Weighted cluster bounds for the Hubbard model on a two-dimensional net with triangles, 10-rings and five sites per cell at n = 3/2

Spin-½ electrons move on an infinite two-dimensional lattice with sites A, B, C, D and E in each cell. Each cell's bonds, with the far end's cell offset in brackets, are of four types:
  α: A–D, A–E
  β: B–C
  γ: B–E, C–E, B–D(0,1), C–D(0,1)
  δ: A–A(1,1)
Coordination numbers are 4 for A, and 3 for B, C, D and E.

  H = −Σ_bonds t T_ij + Σ_sites U d_i,

with T_ij = Σ_σ (c†_iσ c_jσ + h.c.), n_i = n_i↑ + n_i↓ and d_i = n_i↑ n_i↓. Here t = 1 and U = 4. There are n = 3/2 electrons per site, or 15/2 per cell, and e is the ground-state energy per site. How well do clusters of 2 to 8 sites, and stars, bound e from below?

Bounds are rounded outwards (lower ones down, upper ones up), and levels are rounded down unless marked “about”. Unless stated otherwise, gaps and percentages come from the printed numbers.

Single bonds. Sharing each site's terms equally among its bonds writes H − μ Σ n_i, with μ = 7, as a sum of two-site operators h.
  α, 2 per cell (1 = A, 2 = D): h = −T_12 + d_1 + (4/3) d_2 − 1.75 n_1 − (7/3) n_2. With N = 0 to 4 electrons the lowest levels are 0, −37/12, −5.6068, −119/24 − 0.125√65 ≥ −5.9662 and −35/6.
  β, 1 per cell (1 = B, 2 = C): h = −T_12 + (4/3)(d_1 + d_2) − (7/3)(n_1 + n_2). The levels are 0, −10/3, −4 − (2/3)√10 ≥ −6.1082, −20/3 and −20/3.
  γ, 4 per cell (1 = B, 2 = E): the same h as β.
  δ, 1 per cell (1 = A, 2 = A): h = −T_12 + (d_1 + d_2) − 1.75(n_1 + n_2). The levels are 0, −2.75, −3 − 0.5√17 ≥ −5.0616, −5.25 and −5.
A cell has ⟨Σ n_i⟩ = 7.5, so e ≥ [2 × (−5.9662) − 6.6667 + 4 × (−6.6667) − 5.25 + 7 × 7.5]/5 ≥ 0.3968.

Stars. Give each site its own terms, with μ = 4.5, and half of each of its bonds. Its neighbours then enter through a single orbital 2, with hopping ½√(Σt²).
  A: Σt² = 4 × 1², so h = −T_12 + 4 d_1 − 4.5 n_1, with lowest levels 0, −2.25 − 0.25√97 ≥ −4.7123, −6.3253, −4.75 − 0.25√17 ≥ −5.7808 and −5 for N = 0 to 4.
  B and C: Σt² = 3 × 1², so h = −√0.75 T_12 + 4 d_1 − 4.5 n_1, with lowest levels 0, −2.25 − 0.25√93 ≥ −4.6610, −6.1042, −4.75 − 0.25√13 ≥ −5.6514 and −5 for N = 0 to 4.
  D and E: Σt² = 3 × 1², so h = −√0.75 T_12 + 4 d_1 − 4.5 n_1, with lowest levels 0, −2.25 − 0.25√93 ≥ −4.6610, −6.1042, −4.75 − 0.25√13 ≥ −5.6514 and −5 for N = 0 to 4.
So e ≥ [−6.3253 + 2 × (−6.1042) + 2 × (−6.1042) + 4.5 × 7.5]/5 ≥ 0.6015.

Upper bounds come from trial states. Uncorrelated sites, filled at random so as to minimize just the on-site terms, have energy 2. A Hartree–Fock state (local spins up to 0.32, a net spin of 0.13 per site) gives e ≤ 1.2245. Separate strips holding 15/16 of the bonds, in matrix-product states of bond dimension 120, give e ≤ 1.2050. A gap is the distance from a lower bound to 1.2050, relative to the energy 2 − 1.2050 = 0.7950 gained over the uncorrelated sites.

Anderson's clusters. Averaging a ground state over the lattice's symmetries keeps its energy and gives equivalent terms equal means. The equivalent sites are B ~ C and D ~ E. So if a cluster operator h has the same total coefficient, for each type of term, as one cell of H − μ Σ n_i, then 5e − 7.5μ = ⟨h⟩, which is at least the lowest level λ of h over all sectors of particle number and Sᶻ. Each bound has its own best μ, and a cluster's means refer to a mixture of the lowest states of h with the right density. Several clusters (I, II, …) may share h, and then their λ add. In equal sharing, each of them counts once for every symmetric copy that it has per cell. The table gives the lower bound on e when each total is shared equally, and when the shares are optimized. Sites are named by position, so B10 is site B of cell (1,0).
row | sites | shape | bonds | largest sector | equal weights | optimized | gap | seconds
(a) | B00 C00 E00; A00 D00 A11 | triangle; path | 1β 2γ; 1α 1δ | 9 | 0.7235 | 0.8082 | 50% | <0.1
(b) | A00 B00 C00 E00; A00 D00 A11 D11 | triangle, one dangling site; path | 1α 1β 2γ; 2α 1δ | 36 | 0.7112 | 0.8977 | 39% | 0.2
(c) | A00 B00 C00 E00; A00 D00 E00 A11 | triangle, one dangling site; star | 1α 1β 2γ; 2α 1δ | 36 | 0.7009 | 0.9172 | 36% | 0.2
(d) | A00 B00 C00 E00 A11 | triangle, two dangling sites | 1α 1β 2γ 1δ | 100 | 0.9059 | 0.9516 | 32% | 0.1
(e) | A00 B00 C00 E00 D01 A11 | two triangles, two dangling sites | 1α 1β 4γ 1δ | 400 | 0.9315 | 0.9970 | 26% | 0.3
(f) | A00 B00 C00 E00 D01 A11 E11 | two triangles, three dangling sites | 2α 1β 4γ 1δ | 1225 | 0.9622 | 1.0080 | 25% | 1
(g) | A00 B00 C00 E00 A01 D01 A11 | two triangles, three dangling sites | 2α 1β 4γ 1δ | 1225 | 0.9616 | 1.0020 | 26% | 1
(h) | A00 B00 C00 E00 A11 B11 C11 E11 | two triangles | 2α 2β 4γ 1δ | 4900 | 0.9812 | 0.9812 | 28% | 2
(i) | A00 B10 C10 E10 A11 D11 E11 A22 | two triangles, four dangling sites | 2α 1β 4γ 2δ | 4900 | 0.9640 | 1.0805 | 16% | 5
With equal weights (b) and (c) each lose to some smaller cluster. Optimized, (e) with 6 sites beats every equal-weight row.

Number the sites as listed, from 1. Row (a) has bonds β 12, γ 13 23 in I and α 12, δ 13 in II. Its optimized weights, at μ = 5.18, round to
  h on I = −T_12 − 4(T_13 + T_23)/2 + 8(d_1 + d_2)/2 + 2.94 d_3 − 10.36(n_1 + n_2)/2 − 4.78 n_3.
  h on II = −2 T_12 − T_13 + 4.23 d_1 − 0.23 d_3 + 5.06 d_2 − 5.01 n_1 − 0.17 n_3 − 5.58 n_2.
With 0, 1, 2, … electrons the lowest levels are about 0.00, −8.39, −15.85, −19.00, −20.166, −20.164, −19.34 on I; 0.00, −7.38, −13.07, −14.10, −14.645, −14.06, −12.46 on II. The proved minima give e ≥ [−20.1664 − 14.6448 + 5.18 × 7.5]/5 ≥ 0.8077. A separate certificate, not shown, has less rounded coefficients, and its own minima over all particle numbers give 0.8082.

Row (d) has bonds α 14, β 23, γ 24 34, δ 15. Its optimized weights, at μ = 4.84, round to
  h = −2 T_14 − T_23 − 4(T_24 + T_34)/2 − T_15 + 3.53 d_1 + 0.47 d_5 + 8(d_2 + d_3)/2 + 8 d_4 − 4.41 n_1 − 0.43 n_5 − 9.68(n_2 + n_3)/2 − 9.68 n_4.
The levels are about 0.00, −11.62, −20.21, −24.91, −28.57, −30.78, −31.514, −31.543, −31.540, −30.44, −28.40. The proved minimum gives e ≥ [−31.5430 + 4.84 × 7.5]/5 = 0.9514. A separate certificate with less rounded coefficients gives 0.9516.

Row (e) has bonds α 14, β 23, γ 24 25 34 35, δ 16. Its optimized weights, at μ = 4.83, round to
  h = −2 T_14 − T_23 − 2.85(T_24 + T_34)/2 − 1.15(T_25 + T_35)/2 − T_16 + 3.47 d_1 + 0.53 d_6 + 8(d_2 + d_3)/2 + 8 d_4 − 4.06 n_1 − 0.77 n_6 − 9.66(n_2 + n_3)/2 − 9.24 n_4 − 0.42 n_5.
The levels are about 0.00, −10.70, −18.42, −23.15, −27.26, −29.17, −30.34, −31.07, −31.238, −31.241, −31.195, −30.21, −28.30. The proved minimum gives e ≥ [−31.2411 + 4.83 × 7.5]/5 ≥ 0.9967. A separate certificate with less rounded coefficients gives 0.9970.

Row (i) has bonds α 56 57, β 23, γ 24 26 34 36, δ 15 58. In its certificate, at μ = 4.68, h is the sum over rows of the coefficient times the average of the operators.
operators | equal share | mean at equal shares (uncertified) | optimized coefficient, rounded
T_ij on α bonds, total −2:
  T_56 | 1/2 | 0.81 | −1.51
  T_57 | 1/2 | 1.20 | −0.49
T_ij on γ bonds, total −4:
  T_24, T_34 | 1/2 | 0.88 | −0.96
  T_26, T_36 | 1/2 | 0.81 | −3.04
d_i on A, total 4:
  d_1, d_8 | 2/3 | 0.74 | 0.66
  d_5 | 1/3 | 0.26 | 3.34
d_i on D and E, total 8:
  d_4 | 1/3 | 0.43 | 1.02
  d_6 | 1/3 | 0.42 | 6.53
  d_7 | 1/3 | 0.56 | 0.45
n_i on A, total −4.68:
  n_1, n_8 | 2/3 | 1.73 | −0.56
  n_5 | 1/3 | 1.09 | −4.12
n_i on D and E, total −9.36:
  n_4 | 1/3 | 1.39 | −1.23
  n_6 | 1/3 | 1.37 | −7.75
  n_7 | 1/3 | 1.54 | −0.38
The terms that leave no choice add −T_23 − (T_15 + T_58)/2 + 8(d_2 + d_3)/2 − 9.36(n_2 + n_3)/2.
The levels are about 0.00, −9.43, −16.85, −21.31, −24.93, −26.87, −28.14, −28.97, −29.29, −29.55, −29.691, −29.697, −29.697, −29.52, −29.27, −28.36, −26.80. The proved minimum gives e ≥ [−29.6975 + 4.68 × 7.5]/5 = 1.0805. Equal weights let ⟨n_1⟩ exceed ⟨n_5⟩ by 0.64, and the optimum brings both to about 1.46.

Reweighting (i) gains 0.1165, or 48% of its gap at equal weights. By the unrounded bounds of separate runs, reweighting only n_i gives 59% of that gain, only d_i gives 47% and only T_ij gives 8%. Reweighting all but n_i gives 61%, all but d_i gives 76% and all but T_ij gives 70%.

The gap 0.1245 of (i) splits among the terms of H by the difference of their uncertified means:
term | coefficient per site | mean in the bound | in the best trial state | part of the gap
T_ij on α bonds | −0.4 | 0.771 | 0.748 | 0.009
T_ij on β bonds | −0.2 | −0.498 | 0.079 | −0.115
T_ij on γ bonds | −0.8 | 0.793 | 0.589 | 0.163
T_ij on δ bonds | −0.2 | 0.813 | 0.365 | 0.090
d_i on A | 0.8 | 0.498 | 0.502 | 0.003
d_i on B and C | 1.6 | 0.594 | 0.520 | −0.118
d_i on D and E | 1.6 | 0.461 | 0.519 | 0.093

Result: 1.0805 ≤ e ≤ 1.2050, a gap of 16%. The lower bound comes from row (i), as worked above. The best mean-field energy found, 1.2245, is too high by 0.0195 to 0.1440.